Exactly solvable pieces for the spin-1 Heisenberg model on the square-hexagon-dodecagon lattice, J = (−2/3, 3/4, 1)

Spins 1 sit on the infinite square-hexagon-dodecagon lattice (4.6.12). Its 2D cell has twelve sites (A1 to A12), and A10(−1,1) is A10 shifted by (−1,1) cells. Each cell's 18 bonds form three symmetry classes:
class 1, J₁ = −2/3: A1–A4, A2–A3, A5–A6, A7–A9, A8–A11, A10–A12 (making dimers)
class 2, J₂ = 3/4: A1–A2, A3–A4, A5–A11, A6–A8, A7–A10, A9–A12 (making dimers)
class 3, J₃ = 1: A1–A5, A2–A10(−1,1), A3–A8(0,1), A4–A9, A6–A7, A11–A12(−1,0) (making dimers)
H = Σ J Sᵢ·Sⱼ counts each bond once, with ħ = 1. Bound the ground-state energy per site, e.

Decimal bounds are rounded outwards (lower ones down, upper ones up). Gaps and percentages come from the printed numbers.

Let cₖ be the mean of ⟨S·S⟩ over class k. The classes have 1/2, 1/2 and 1/2 bonds per site, so e = −(1/3)c₁ + (3/8)c₂ + (1/2)c₃. An operator inequality on a small piece, averaged over its symmetry copies, constrains c₁, c₂ and c₃ in any state. Minimizing e under such constraints gives a lower bound. A piece's sites are numbered as listed, and a sum of spins shares its letter with its quantum number.

Single bonds allow −2 ≤ c₁, c₂, c₃ ≤ 1, so e ≥ −25/12, with the optimum c = (1, −2, −2).

Stars.
(a) On the two-arm star {A1, A2, A5}, K = S₂+S₃ and T = S₁+K give S₁·K = (1/2)T(T+1) − (1/2)K(K+1) − 1, with minimum −3 at (K, T) = (2, 1) (next −2 at (1, 0), then −1 at (1, 1) and (2, 2)). Its bonds 1–2 (class 2) and 1–3 (class 3) give c₂ + c₃ ≥ −3, which the last optimum's −4 violates.
By c₁ ≤ 1, c₃ ≥ −2 and (a), e = (1/3)(−c₁) + (1/8)c₃ + (3/8)(c₂ + c₃) ≥ −1/3 − 1/4 − 9/8 = −41/24, now at c = (1, −1, −2).

Complete multipartite pieces gain nothing, as c = (1, −1, −2) still satisfies the one inequality kept for these pieces: 2c₁ + 2c₂ ≥ −6, from equal weights on the square {A1, A3, A2, A4} (opposite corners first).

Trial states give upper bounds.
Point the spins in a plane, with A1 at 0°, A2 at 180°, A3 at 145°, A4 at 325°, A5 at 200°, A6 at 235°, A7 at 80°, A8 at 55°, A9 at 120°, A10 at 260°, A11 at 20°, A12 at 300°, and turn them by 120° and 245° per cell along the two axes. Then c₁ = (2/3)cos 35° + (1/3)cos 40°, c₂ = cos 180° and c₃ = (2/3)cos 155° + (1/3)cos 160°, so e ≤ −1.1008.
Put A2, A4, A5, A6, A10 and A12 down and A1, A3, A7, A8, A9 and A11 up, reversing with each step along the second axis. Then 2 of 6, 6 of 6 and 6 of 6 bonds are antiparallel, so c = (1/3, −1, −1) and e ≤ −71/72 < −0.9861.
On each antiparallel bond of class 2 or 3, with i up and j down, now apply exp(−2iθ SˣᵢSʸⱼ), and write s = sin θ, u = cos θ. These gates commute, and a partner of spin S shortens a site's mean spin by u^(2S). Summing 2S over a site's partners gives m = 4. With g = uᵐ⁻¹, a gated bond's ⟨S·S⟩ is multiplied by gᵢgⱼ + s(gᵢ + gⱼ), and any other's by u^(2S) for each partner that its ends don't share:
  c₁ = (1/3)u⁸
  c₂ = −u⁶ − 2su³
  c₃ = −u⁶ − 2su³
At s = 0.24, c ≈ (0.2629, −1.2761, −1.2761) and e ≤ −1.2042.
Or isolate the bonds {A1, A5}, {A2, A10(−1,1)}, {A3, A8(0,1)}, {A4, A9}, {A6, A7} and {A11, A12(−1,0)}, repeated in every cell. Rotation-averaged ground states make all other bonds vanish. So e ≤ (−6 × 2)/12 = −1.

Each row keeps the pieces above it, except in the last column. Gaps run from the exact fractions above to the −1.2042 of the gated state, relative to its magnitude.
pieces added | inequalities kept for these pieces (the strongest for each left side) | e ≥ | gap | e ≥ from these and single bonds
single bonds | 6 | −2.0834 | 73% | −2.0834
stars | 4 | −1.7084 | 42% | −1.7084
complete multipartite pieces | 1 | −1.7084 | 42% | −2.0834
Of the inequalities kept in all rows together, three aren't printed above, as no bound in the table needs them.

So −1.7084 ≤ e ≤ −1.2042. The gated state leaves slack 0.7371 in c₁ ≤ 1, 0.7239 in c₃ ≥ −2 and 0.4478 in (a). Multiplied by 1/3, 1/8 and 3/8, that is 49%, 18% and 33% of the gap of 0.5042. With e ≤ −1.2042, single bonds and the lettered inequalities force c₁ ≥ −0.513; c₂ ≤ 0.345; c₃ ≤ −0.241.